Raising a lower bound with T1 and T2 operators, a few at a time: 5 electrons in 4 orbitals of the radical [CH]1COO1

The radical C₂H₃O₂ (SMILES [CH]1COO1, with its heavy atoms numbered from the left). Bond lengths in Å: C1–O4 1.39. We keep 5 electrons in 4 atom-centred combinations of ROHF/6-31G orbitals of the doublet, and freeze the other 26. They are 1 = sp(C1→O4), 2 = sp(O4→C1), 3 = p(O4), 4 = p(C1).

Let a_p and b_p remove an up and a down electron from orbital p, and E_pq = a_p†a_q + b_p†b_q. Then H = Σ h_pq E_pq + ½ Σ (pq|rs) (E_pq E_rs − δ_qr E_ps) is defined by these rounded integrals, with h_pq = h_qp and (pq|rs) = (qp|rs) = (rs|pq). Any others are set to zero. That can drop small repulsion integrals, apart from their mean field, which we add to h. With that and the rounding, this H is only a model of the active space. Energies are in millihartree.
h11 = −2387, h22 = −3413, h33 = −2905, h44 = −1957, h12 = −533, h13 = −6, h14 = 62, h23 = 8, h24 = −32, h34 = −114
(11|11) = 756, (11|22) = 528, (11|33) = 414, (11|44) = 565, (22|22) = 1052, (22|33) = 793, (22|44) = 367, (33|33) = 808, (33|44) = 313, (44|44) = 589
(12|12) = 16, (13|13) = 6, (14|14) = 50, (23|23) = 80, (24|24) = 2, (34|34) = 2
(11|12) = 31, (11|14) = −6, (11|34) = 8, (22|12) = 16, (22|14) = −8, (22|23) = −2, (22|24) = 19, (22|34) = 6, (33|14) = −7, (33|23) = −2, (33|24) = 14, (44|12) = 6, (44|13) = −3, (44|14) = −14, (44|23) = −3, (44|24) = −6, (44|34) = −2
(12|14) = −2, (12|34) = 4, (13|14) = 8, (13|23) = 7, (13|24) = 2, (14|23) = 14, (23|24) = 4, (23|34) = 2

E₀ is the lowest energy of this finite-basis H for 5 electrons with total spin 1/2. ⟨H⟩ is linear in the moments γ_pq = ⟨E_pq⟩ and Γ(pq|rs) = ⟨E_pq E_rs⟩ − δ_qr γ_ps, the spin-free one- and two-electron reduced density matrices (RDMs). As H is real, we can take the state to be real, with γ_pq = γ_qp and Γ(pq|rs) = Γ(rs|pq) = Γ(qp|sr). Minimizing ⟨H⟩ over all values of the moments that meet a chosen set of necessary conditions is a semidefinite program, and gives a lower bound (the variational 2-RDM method, or bootstrap).

Our operators are the excitations E_pq, the triplet excitations M_pq = √6 b_p†a_q, the singlet pairs S_pq = b_q a_p + b_p a_q, the triplet pairs T_pq = √6 a_q a_p, the hole pairs S† and T†, and c_p = √2 a_p and c†. The square roots only clear fractions. Averaging a state over all directions of its spin leaves γ and Γ unchanged, so we always do so, for trial states too. Then γ and Γ determine the averages of our operators' products, through ⟨a_p†a_q⟩ = γ_pq/2, ⟨a_p†b_r†b_s a_q⟩ = [2Γ(pq|rs) + Γ(ps|rq)]/6 and ⟨a_p†a_r†a_s a_q⟩ = [Γ(pq|rs) − Γ(ps|rq)]/6, and the same with a and b exchanged.

The N-representability conditions that we impose are:
- Sum rules, two for the number of electrons and one for the total spin: Σ γ_pp = 5, Σ_r Γ(pq|rr) = 4γ_pq and Σ Γ(pq|qp) = −4.
- The square O†O has ⟨O†O⟩ ≥ 0 for every real combination O of the operators in a chosen basis, so that their moment matrix ⟨A†B⟩ is positive semidefinite. It has a block for each type of operator, and the constant 1 counts as type E. Complete blocks give the P (S, T), Q (S†, T†) and G (E, M) conditions.

For a cubic operator O, the three-body terms cancel in the anticommutator {O†, O} = O†O + OO†, which we take as its square. So ⟨{O†, O}⟩ ≥ 0 is one more condition on the same moments (Erdahl). Cubic operators in the basis get blocks of their own, with entries ⟨{A†, B}⟩. The blocks Ec and Ma hold the products E_pq c_r (spin 1/2) and M_pq a_r (spin 3/2), and if complete they give the T2 condition. Sc and Ta hold S_pq c_r (spin 1/2) and T_pq a_r (spin 3/2), and give T1. Not all are independent, as S_pq c_r + S_qr c_p + S_rp c_q = 0. As in the T2′ condition, block Ec can also take linear operators L′ and L″, through ⟨(O + L′)†(O + L′) + (O + L″)(O + L″)†⟩ ≥ 0. We still write this as ⟨{O†, O}⟩, counting L′ and L″ among O's terms and marking them, as in c1′ and c1″.

This H is small enough to diagonalize, so we do that first. To make a trial state, we take the main kets of the exact lowest state, and optimize and round their amplitudes. This trial state, which we don't normalize, gives an upper bound. In its kets, pq creates the singlet pair a_p†b_q† + a_q†b_p†, pp creates a_p†b_p†, and a lone p creates a_p†.
ψ = 500|22 33 4⟩ + 439|12 33 4⟩ + 260|11 33 4⟩ − 211|22 44 3⟩ − 131|12 44 3⟩ − 56|11 44 3⟩ + 26|11 33 2⟩ − 25|22 33 1⟩ − 17|22 34 1⟩ + 17|33 44 2⟩ + 16|14 33 2⟩ − 12|11 22 4⟩ + 12|11 34 2⟩ + 8|11 22 3⟩ − 7|22 44 1⟩ + 6|33 44 1⟩ − 4|23 44 1⟩ + 3|11 44 2⟩
Its energy is U ≈ −9296.519, and its correlation energy, counted from the determinant of its most occupied natural orbitals, is 22. The orbitals hold 0.71, 1.29, 1.89 and 1.10 electrons, each rounded separately. By the gap we mean U minus the lower bound, and by a gain or loss a rise or fall of the lower bound. We also use E₀ to judge our progress and decide when to stop.

We start with every linear and quadratic operator in the basis. The bound is then −9297.706.

At each step we look for single operators or small groups that would rule out the current minimizer, and shortlist them, mainly by cheap estimates that use ψ. We try each candidate by solving again, and keep the one that raises the bound most per operator. Those that we show or work through are picked afterwards: the winner, and a sample that favours large gains and violations. Choices are made before rounding, and ties or very near ties are broken arbitrarily. Gains, losses and computed bounds follow from the rounded gaps, so a very small gain or loss shows as zero. Moments, matrix entries, weights and other diagnostics are each rounded from unrounded values, so they can disagree in the last digits, or show as zero when small. Numbers are computed in floating point unless they are called proved. Proved bounds are rounded outwards, and the windows between them come from the printed numbers, as do percentages. By the minimizer we mean the optimal moments, taken near their analytic centre if they aren't unique.

In tables, O combines the new operators, and perhaps some already in the basis, so that its square has a negative average at the minimizer.

Step 1. The gap is 1.187. We try 22 candidates, and show 6.
add | O | ⟨{O†, O}⟩ | in ψ | gain
E41c2, E42c1, E44c2 | E41c2 − 0.8 E42c1 + 0.06 E44c2 | −0.015 | 0.013 | 0.286
M12a4, M21a2, M41a4 | M21a2 + 0.05 M12a4 + 0.04 M41a4 | −0.0016 | 0.0035 | 0.070
S12c4, S14c2 | S14c2 + 0.44 S12c4 | −0.0046 | 0.0039 | 0.173
S12c4, S24c1 | S24c1 + 0.56 S12c4 | −0.0046 | 0.0039 | 0.173
S14c2, S24c1 | S14c2 − 0.8 S24c1 | −0.015 | 0.011 | 0.173
T12a3, T12a4, T23a4 | T12a3 + T12a4 + 0.1 T23a4 | −0.0030 | 0.0012 | 0.045
We keep E41c2, E42c1 and E44c2.

The dual solution is a certificate: it writes ⟨H⟩ as the bound plus nonnegative terms, such as weighted squares. A term's slack is its value in ψ, so the slacks add up to the gap and show where the bound, or ψ, falls short. In a tight certificate, an operator's square can therefore have a large weight only if the operator nearly annihilates ψ. A certificate's split into squares isn't unique, so squares that we quote in different places can come from different splits.

Step 2. The gap is 0.901. We try 52 candidates, and show 9.
Terms with most slack, taking at most one from each block: the square of E41c2 − 0.83 E42c1 + 0.07 E44c2 with weight 33 has 0.33; the square of T12† + 0.12 T13† − 0.08 T34† + … with weight 172 has 0.20.
The minimizer has Γ(14|41) = −0.426 (−0.406 in ψ; coefficient 50 in ⟨H⟩, counting every term with this moment). For A = E41c2, B = E42c1, C = E44c2 and D = E41c4,
⟨{A†, A}⟩ = 2γ44 + Γ(11|22) + 2Γ(14|41) − Γ(22|44) = 0.4392
⟨{A†, B}⟩ = −γ44 + Γ(12|21) − Γ(14|41) − Γ(24|42) = 0.5175, ⟨{B†, B}⟩ = 2γ44 + Γ(11|22) − Γ(11|44) + 2Γ(24|42) = 0.6264
⟨{A†, C}⟩ = Γ(14|22) + 2Γ(14|44) = −0.117, ⟨{B†, C}⟩ = Γ(12|24) − Γ(14|44) = 0.071, ⟨{C†, C}⟩ = 2γ44 + 2Γ(44|44) = 2.63
⟨{A†, D}⟩ = Γ(11|24) − Γ(24|44) = 0.052, ⟨{B†, D}⟩ = Γ(12|41) − Γ(24|44) = −0.041, ⟨{C†, D}⟩ = 0, ⟨{D†, D}⟩ = 2γ44 + Γ(11|44) + 2Γ(14|41) − Γ(44|44) = 1.90
So O = A − 0.83B + 0.07C − 0.05D has ⟨{O†, O}⟩ = −0.0039, against 0.0078 in ψ.
Adding E41c4 gains 0.123.
Gains from other candidates: E14c2 → 0.012; E21c1 → 0.016; E23c2 → 0.009; E42c3 → 0.012; E44c1 → 0.032; c1′ → 0.027; c1″ → 0.018; c2″ → 0.016.
We keep E41c4, which takes two electrons from sp(C1→O4) and p(C1) and puts one into p(C1).

Step 3. The gap is 0.778. We try 51 candidates, and show 5.
Slack in each block or other part of the certificate, leaving out any that rounds to zero: E 0.13, M 0.10, S 0.05, S† 0.05, T† 0.21, Ec 0.24.
Gains from some candidates: E13c2 → 0.017; E31c2 and E32c1 → 0.059; E42c3 → 0.025; c2″ → 0.006; T12a3, T12a4 and T23a4 → 0.007.
A larger group can help where its members can't. So when progress is slow, we may also add many of a block's operators at once, and repeatedly drop those that the certificate needs least. Of the groups along the way that are small enough for one step (never over 14) and keep over 15% of the gain that the pruning starts with, we take the one that gains most per operator. Blocks that are hardly violated or lack fewer than four operators are left out. A dash means that the operators added gain too little to be worth pruning, or that pruning left no such group. In block Ec the pruning starts from only 64 of the missing operators.
block | lowest eigenvalue if complete | missing operators | gain from all | group left by pruning | its gain | per operator
Ec | −0.0078 | 68 | 0.773 | E31c2, E32c1, E41c3, E42c4 | 0.131 | 0.033
Ma | −0.0056 | 24 | 0.506 | M11a2, M12a3, M12a4, M21a2, M21a4, M31a2, M31a3, M31a4, M32a4, M41a2, M41a3, M41a4, M42a3, M42a4 | 0.338 | 0.024
Sc | −0.0092 | 24 | 0.452 | S11c2, S11c4, S13c2, S14c2, S22c1, S23c1, S24c1, S33c1, S34c2, S44c1, S44c2 | 0.292 | 0.027
Ta | −0.00053 | 4 | 0.007 | – | – | –
We keep E31c2, E32c1, E41c3 and E42c4.

Step 4. The gap is 0.647. We try 62 candidates, and show 5.
Gains from some candidates: E11c1, E44c1 and c1′ → 0.009; E31c1 → 0.009; E41c1 and E42c2 → 0.028; M11a2, M11a3, M41a2, M41a4 and M42a3 → 0.028; S11c2, S22c1, S33c1, S34c1 and S44c1 → 0.073.
We again try pruning whole blocks.
block | lowest eigenvalue if complete | missing operators | gain from all | group left by pruning | its gain | per operator
Ec | −0.0074 | 64 | 0.642 | E14c1, E21c2, E21c4, E22c1, E22c2, E23c3, E24c2, E33c1, E33c2, E34c1, E41c1, E43c4, E44c1, c1′ | 0.188 | 0.013
Ma | −0.0052 | 24 | 0.397 | M11a2, M12a3, M12a4, M21a2, M21a4, M31a3, M31a4, M32a4, M41a2, M41a3, M41a4, M42a3, M42a4 | 0.232 | 0.018
Sc | −0.0089 | 24 | 0.321 | S11c2, S11c4, S14c2, S22c1, S33c1, S34c2, S44c1, S44c2 | 0.167 | 0.021
We keep S11c2, S11c4, S14c2, S22c1, S33c1, S34c2, S44c1 and S44c2.

Step 5. The gap is 0.480. We try 50 candidates, and show 5.
The minimizer has Γ(14|41) = −0.416 (−0.406 in ψ; coefficient 50 in ⟨H⟩). For A = S14c2, B = S12c4, C = S11c2 and D = S44c1,
⟨{A†, A}⟩ = 4 − 2γ11 − 2γ22 − 2γ44 + Γ(11|22) + 2Γ(11|44) + 2Γ(14|41) + Γ(22|44) = 0.45515
⟨{A†, B}⟩ = −2 + γ11 + γ22 + γ44 − Γ(11|22) − Γ(11|44) − Γ(12|21) − Γ(14|41) + Γ(24|42) = −0.97588, ⟨{B†, B}⟩ = 4 − 2γ11 − 2γ22 − 2γ44 + 2Γ(11|22) + Γ(11|44) + 2Γ(12|21) + Γ(22|44) = 2.0967
⟨{A†, C}⟩ = −4γ14 + 4Γ(11|14) + 2Γ(14|22) = −0.01364, ⟨{B†, C}⟩ = 2γ14 − 2Γ(11|14) + 2Γ(12|24) = 0.0265, ⟨{C†, C}⟩ = 8 − 8γ11 − 4γ22 + 4Γ(11|11) + 4Γ(11|22) = 0.0106
⟨{A†, D}⟩ = 2γ24 + 2Γ(12|41) − 2Γ(24|44) = −0.0462, ⟨{B†, D}⟩ = 2γ24 − 2Γ(11|24) − 2Γ(12|41) − 2Γ(24|44) = 0.0715, ⟨{C†, D}⟩ = −4Γ(14|24) = −0.0178, ⟨{D†, D}⟩ = 8 − 4γ11 − 8γ44 + 4Γ(11|44) + 4Γ(44|44) = 0.207
So O = A + 0.46B + 0.3C + 0.1D has ⟨{O†, O}⟩ = −0.00057, against 0.0012 in ψ.
Adding S12c4 gains 0.004.
Other candidates:
add | O | ⟨{O†, O}⟩ | in ψ | gain
S14c3 | (no short one found with round coefficients and a sizeable violation) | – | – | 0.022
S24c1 | S14c2 − 0.9 S24c1 + 0.8 S11c2 + 0.6 S22c1 + 0.1 S34c2 | −0.0043 | 0.0053 | 0.004
S24c1, S34c1, S44c3 | S14c2 − 0.9 S24c1 + 0.7 S11c2 + 0.5 S22c1 + 0.1 S34c1 − 0.02 S44c3 | −0.0043 | 0.0039 | 0.041
S34c1 | S11c2 + 0.5 S22c1 + 0.25 S34c1 − 0.2 S44c2 − 0.04 S11c4 | −0.00051 | 0.00066 | 0.007
We keep S14c3, which takes three electrons from sp(C1→O4), p(O4) and p(C1).

Step 6. The gap is 0.458. We try 50 candidates, and show 7.
Terms with most slack: the square of T12† + 0.13 T13† − 0.06 T34† − 0.03 T24† + … with weight 115 has 0.14; the square of E41c2 − 0.87 E42c1 − 0.35 E31c2 + 0.35 E32c1 + … with weight 35 has 0.10.
Gains from some candidates: E21c2 → 0.005; S12c4 → 0.014; S23c1 → 0.003; S24c1 → 0.014; S24c3 → 0.004; S33c4 → 0.003; S34c1 → 0.001.
We again try pruning whole blocks.
block | lowest eigenvalue if complete | missing operators | gain from all | group left by pruning | its gain | per operator
Ec | −0.0046 | 64 | 0.453 | E11c1, E21c4, E22c1, E22c2, E23c1, E23c3, E33c1, E33c2, E34c1, E34c3, E42c2, E43c4, E44c1, c1′ | 0.202 | 0.014
Ma | −0.0030 | 24 | 0.278 | M11a2, M21a2, M21a4, M31a4, M32a3, M32a4, M41a3, M41a4, M42a4 | 0.094 | 0.010
Sc | −0.0053 | 15 | 0.132 | S11c3, S13c2, S22c3, S22c4, S23c1, S24c1, S24c3, S33c2, S34c1, S44c3 | 0.131 | 0.013
We keep E11c1, E21c4, E22c1, E22c2, E23c1, E23c3, E33c1, E33c2, E34c1, E34c3, E42c2, E43c4, E44c1 and c1′.

Step 7. The gap is 0.256. We try 50 candidates, and show 3.
add | O | ⟨{O†, O}⟩ | in ψ | gain
c2′ | (no short one found with round coefficients and a sizeable violation) | – | – | 0.025
S12c3 | S11c2 + 0.52 S22c1 + 0.07 S44c1 − 0.042 S11c4 + 0.03 S33c1 + 0.007 S12c3 | −0.000038 | 0.00013 | 0.007
S34c1 | S11c2 + 0.7 S22c1 + 0.5 S44c2 − 0.46 S34c1 + 0.1 S33c1 − 0.05 S11c4 | −0.00087 | 0.00091 | 0.002
We keep c2′.

Step 8. The gap is 0.231. We try 50 candidates, and show 5.
add | O | ⟨{O†, O}⟩ | in ψ | gain
E12c2 | (no short one found with round coefficients and a sizeable violation) | – | – | 0.016
S11c3 | S11c2 + 0.55 S22c1 + 0.08 S44c1 − 0.04 S11c4 + 0.03 S33c1 + 0.01 S11c3 | −0.000041 | 0.00021 | 0.008
S13c2 | S11c2 + 0.5 S22c1 + 0.07 S44c1 − 0.045 S11c4 + 0.03 S33c1 − 0.015 S13c2 | −0.000065 | 0.00017 | 0.006
S24c1 | S14c2 − 0.88 S24c1 + 0.5 S11c2 + 0.1 S44c2 + 0.04 S14c3 − 0.03 S11c4 | −0.00064 | 0.0016 | 0.007
S34c1 | S11c2 + 0.8 S22c1 + 0.52 S44c2 − 0.47 S34c1 + 0.1 S33c1 − 0.06 S11c4 | −0.0011 | 0.00080 | 0.003
We keep E12c2, which takes two electrons from sp(O4→C1) and puts one into sp(C1→O4).

Step 9. The gap is 0.215. We try 50 candidates, and show 3.
Slack by part: E 0.070, M 0.007, S† 0.014, T† 0.016, Ec 0.093, Sc 0.015.
Terms with most slack: the square of E11 + 0.77 E21 + 0.6 E44 − 1.33 + … with weight 166 has 0.07; the square of E41c2 − 0.9 E42c1 + 0.39 E32c1 − 0.39 E31c2 + … with weight 21 has 0.05.
add | O | ⟨{O†, O}⟩ | in ψ | gain
E41c1 | (no short one found with round coefficients and a sizeable violation) | – | – | 0.014
S24c1 | S14c2 − 0.88 S24c1 + 0.5 S11c2 + 0.1 S44c2 + 0.04 S14c3 − 0.03 S11c4 | −0.00067 | 0.0016 | 0.007
S34c1 | S11c2 + 0.7 S22c1 + 0.52 S44c2 − 0.47 S34c1 + 0.1 S33c1 − 0.06 S11c4 | −0.0011 | 0.00089 | 0.004
We keep E41c1, which takes two electrons from sp(C1→O4) and puts one into p(C1).

Step 10. The gap is 0.201. We try 50 candidates, and show 4.
add | O | ⟨{O†, O}⟩ | in ψ | gain
E23c2 | (no short one found with round coefficients and a sizeable violation) | – | – | 0.015
S11c3 | S11c2 + 0.55 S22c1 + 0.07 S44c1 − 0.04 S11c4 + 0.03 S33c1 + 0.01 S11c3 | −0.000041 | 0.00016 | 0.008
S24c1 | S14c2 − 0.87 S24c1 + 0.5 S11c2 + 0.2 S44c1 + 0.04 S14c3 − 0.02 S11c4 | −0.00068 | 0.0019 | 0.007
S34c1 | S11c2 + 0.8 S22c1 + 0.53 S44c2 − 0.48 S34c1 + 0.1 S33c1 − 0.06 S11c4 | −0.0012 | 0.00080 | 0.005
We keep E23c2, which takes two electrons from sp(O4→C1) and p(O4) and puts one into sp(O4→C1).

Step 11. The gap is 0.186. We try 51 candidates, and show 1.
add | O | ⟨{O†, O}⟩ | in ψ | gain
E21c2 | (no short one found with round coefficients and a sizeable violation) | – | – | 0.007
We keep E21c2, which takes two electrons from sp(C1→O4) and sp(O4→C1) and puts one into sp(O4→C1).

Step 12. The gap is 0.179. We try 51 candidates, and show 2.
add | O | ⟨{O†, O}⟩ | in ψ | gain
S11c3 | (no short one found with round coefficients and a sizeable violation) | – | – | 0.008
S34c1 | S11c2 + 0.8 S22c1 + 0.55 S44c2 − 0.5 S34c1 + 0.1 S33c1 − 0.05 S11c4 | −0.0015 | 0.00078 | 0.006
We keep S11c3, which takes three electrons from sp(C1→O4) and p(O4).

Step 13. The gap is 0.171. We try 51 candidates.
As a check, we then solve for each operator not yet in block Ec, with these gains: E11c2 → 0.000; E11c3 → 0.003; E11c4 → 0.001; E12c1 → 0.002; E12c3 → 0.002; E12c4 → 0.002; E13c1 → 0.001; E13c2 → 0.001; E13c3 → 0.006; E13c4 → 0.002; E14c1 → 0.002; E14c2 → 0.001; E14c3 → 0.000; E14c4 → 0.002; E21c1 → 0.002; E21c3 → 0.000; E22c3 → 0.000; E22c4 → 0.000; E23c4 → 0.001; E24c1 → 0.001; E24c2 → 0.000; E24c3 → 0.000; E24c4 → 0.002; E31c1 → 0.001; E31c3 → 0.003; E31c4 → 0.002; E32c2 → 0.004; E32c3 → 0.003; E32c4 → 0.002; E33c3 → 0.004; E33c4 → 0.002; E34c2 → 0.002; E34c4 → 0.000; E42c3 → 0.001; E43c1 → 0.005; E43c2 → 0.003; E43c3 → 0.006; E44c3 → 0.000; E44c4 → 0.001; c3′ → 0.001; c4′ → 0.001; c1″ → 0.000; c2″ → 0.000; c3″ → 0.000; c4″ → 0.000.
The best of these is also the best of our candidates. We keep E43c3, which takes two electrons from p(O4) and puts one into p(C1).

Step 14. The gap is 0.165. We try 51 candidates, and show 4.
add | O | ⟨{O†, O}⟩ | in ψ | gain
E43c1 | (no short one found with round coefficients and a sizeable violation) | – | – | 0.009
S12c4 | S14c2 + 0.47 S12c4 + 0.14 S11c2 + 0.1 S44c1 + 0.02 S14c3 | −0.000072 | 0.00054 | 0.006
S24c1 | S14c2 − 0.89 S24c1 + 0.3 S11c2 + 0.2 S44c1 + 0.05 S14c3 | −0.00027 | 0.0020 | 0.006
S34c1 | S11c2 + 0.8 S22c1 + 0.54 S44c2 − 0.5 S34c1 + 0.1 S33c1 − 0.05 S11c4 | −0.0012 | 0.00084 | 0.005
We keep E43c1, which takes two electrons from sp(C1→O4) and p(O4) and puts one into p(C1).

With 39 operators added, the bound is −9296.675 and the gap is 0.156. We stop here to keep the program small.

Gains from completing one block: Ec → 0.151; Ma → 0.050; Sc → 0.061; Ta → 0.000.
Completing every cubic block would leave a gap of 0.005.

To see which of the first 13 choices still matter, we take each out of the final basis in turn:
operators | gain when added | loss if removed now
E41c2, E42c1, E44c2 | 0.286 | 0.328
E41c4 | 0.123 | 0.279
E31c2, E32c1, E41c3, E42c4 | 0.131 | 0.128
S11c2, S11c4, S14c2, S22c1, S33c1, S34c2, S44c1, S44c2 | 0.167 | 0.087
S14c3 | 0.022 | 0.001
E11c1, E21c4, E22c1, E22c2, E23c1, E23c3, E33c1, E33c2, E34c1, E34c3, E42c2, E43c4, E44c1, c1′ | 0.202 | 0.288
c2′ | 0.025 | 0.018
E12c2 | 0.016 | 0.009
E41c1 | 0.014 | 0.025
E23c2 | 0.015 | 0.012
E21c2 | 0.007 | 0.008
S11c3 | 0.008 | 0.008
E43c3 | 0.006 | 0.010

Call an orbital full if it holds over 1.5 electrons in ψ, empty if under 0.5, and otherwise half-full. This is what the bound loses when a whole class of operators is taken out of the basis, leaving aside the constant and any linear operators:
block | takes electrons from | puts them into | operators | loss
Ec | half-full, half-full | half-full | 14 | 0.754
Ec | full, half-full | half-full | 5 | 0.121
Ec | full, full | half-full | 2 | 0.019
Ec | half-full, half-full | full | 3 | 0.104
Ec | full, half-full | full | 3 | 0.159
Sc | half-full, half-full, half-full | – | 6 | 0.087
Sc | full, half-full, half-full | – | 3 | 0.017
Sc | full, full, half-full | – | 1 | 0.044

A cheaper search takes the candidate with the highest score per operator at each step, without trying the others. Let −v be the lowest eigenvalue that the candidate's block would have at the minimizer, and s the average in ψ of that eigenvector's square. To offset the factors √6, we divide the violations in blocks Ma and Ta by 1.5 before comparing them. From the same start, each score picks up to 16 operators, and stops sooner if it finds no candidate that fits. These are its picks, and the gap after each:
By the violation v: S14c2 and S24c1 → 1.014; S44c2 → 0.886; S11c2 and S44c1 → 0.854; S22c1, S33c1 and S34c1 → 0.715; S11c4 → 0.636; S34c2 → 0.563; S13c2, S22c4 and S23c1 → 0.473; S23c4 → 0.445; S11c3 → 0.418; S44c3 → 0.403.
By the relative violation v/(v + s): S12c4 and S24c1 → 1.014; S44c2 → 0.886; S11c2 and S44c1 → 0.854; S34c2 → 0.823; S22c1 → 0.808; S11c4 → 0.789; S33c1 → 0.590; S24c3 → 0.534; S34c1 → 0.528; S11c3 → 0.515; S33c2 → 0.502; S23c1 → 0.460; S13c2 → 0.431; S22c4 → 0.410.
By their product v²/(v + s): S14c2 and S24c1 → 1.014; S44c2 → 0.886; S11c2, S22c1, S33c1 and S34c1 → 0.778; S11c4 → 0.692; S44c1 → 0.636; S34c2 → 0.563; S13c2, S22c4 and S23c1 → 0.473; S23c4 → 0.445; S22c3 → 0.421; S11c3 → 0.396.
The search above, which also added many operators at once and pruned them, left 0.480 after 16 operators.

The sum-of-squares certificate for the conditions that we chose, rounded to rational numbers and verified in exact arithmetic, proves E₀ ≥ −9296.675. These are some of its main squares:
weight | operator | slack
164 | E11 + 0.79 E21 + 0.6 E44 − 1.29 + … | 0.062
62 | T23† + 0.64 T24† − 0.21 T13† + 0.19 T14† + … | 0.001
35 | M21 − 0.54 M22 + 0.46 M11 − 0.34 M12 + … | 0.004
328 | c1′ − 0.36 E22c1 − 0.29 E44c2 − 0.24 E11c1 + … | 0.022
16 | E41c2 − 0.9 E42c1 + 0.34 E32c1 − 0.33 E31c2 + … | 0.037
4.0 | S44c2 − 0.95 S44c1 − 0.36 S34c2 + 0.24 S22c1 + … | 0.002
The operator M21 + 0.7 M11 puts an electron into the bonding combination of sp(O4→C1) and sp(C1→O4), φ2 + 0.7φ1 (where φ_p is orbital p), which already holds 1.98 electrons. So its square averages to only 0.025 in ψ, against 0.55 for M21 alone.
To see why E41c2 and E42c1 go together, note that E41c2|12 33 4⟩ = E42c1|12 33 4⟩ and E41c2|14 33 2⟩ = −2 E42c1|12 33 4⟩. In ψ, |12 33 4⟩ and |14 33 2⟩ have amplitudes 439 and 16, so they cancel in E41c2 − 0.93 E42c1. Its square averages to 0.018 in ψ, against 0.48 for E41c2 alone.
Note that S44c1|12 44 3⟩ = S44c2|22 44 3⟩. These kets have amplitudes −131 and −211 in ψ, so they cancel in S44c1 − 0.62 S44c2. Its square averages to 0.015 in ψ, against 0.21 for S44c1 alone.

With the trial state, we have proved −9296.675 ≤ E₀ ≤ −9296.519, a window of 0.156, or 0.71% of ψ's correlation energy. Our earlier diagonalization gave E₀ ≈ −9296.524, so the lower bound is off by 0.151 and the upper by 0.005.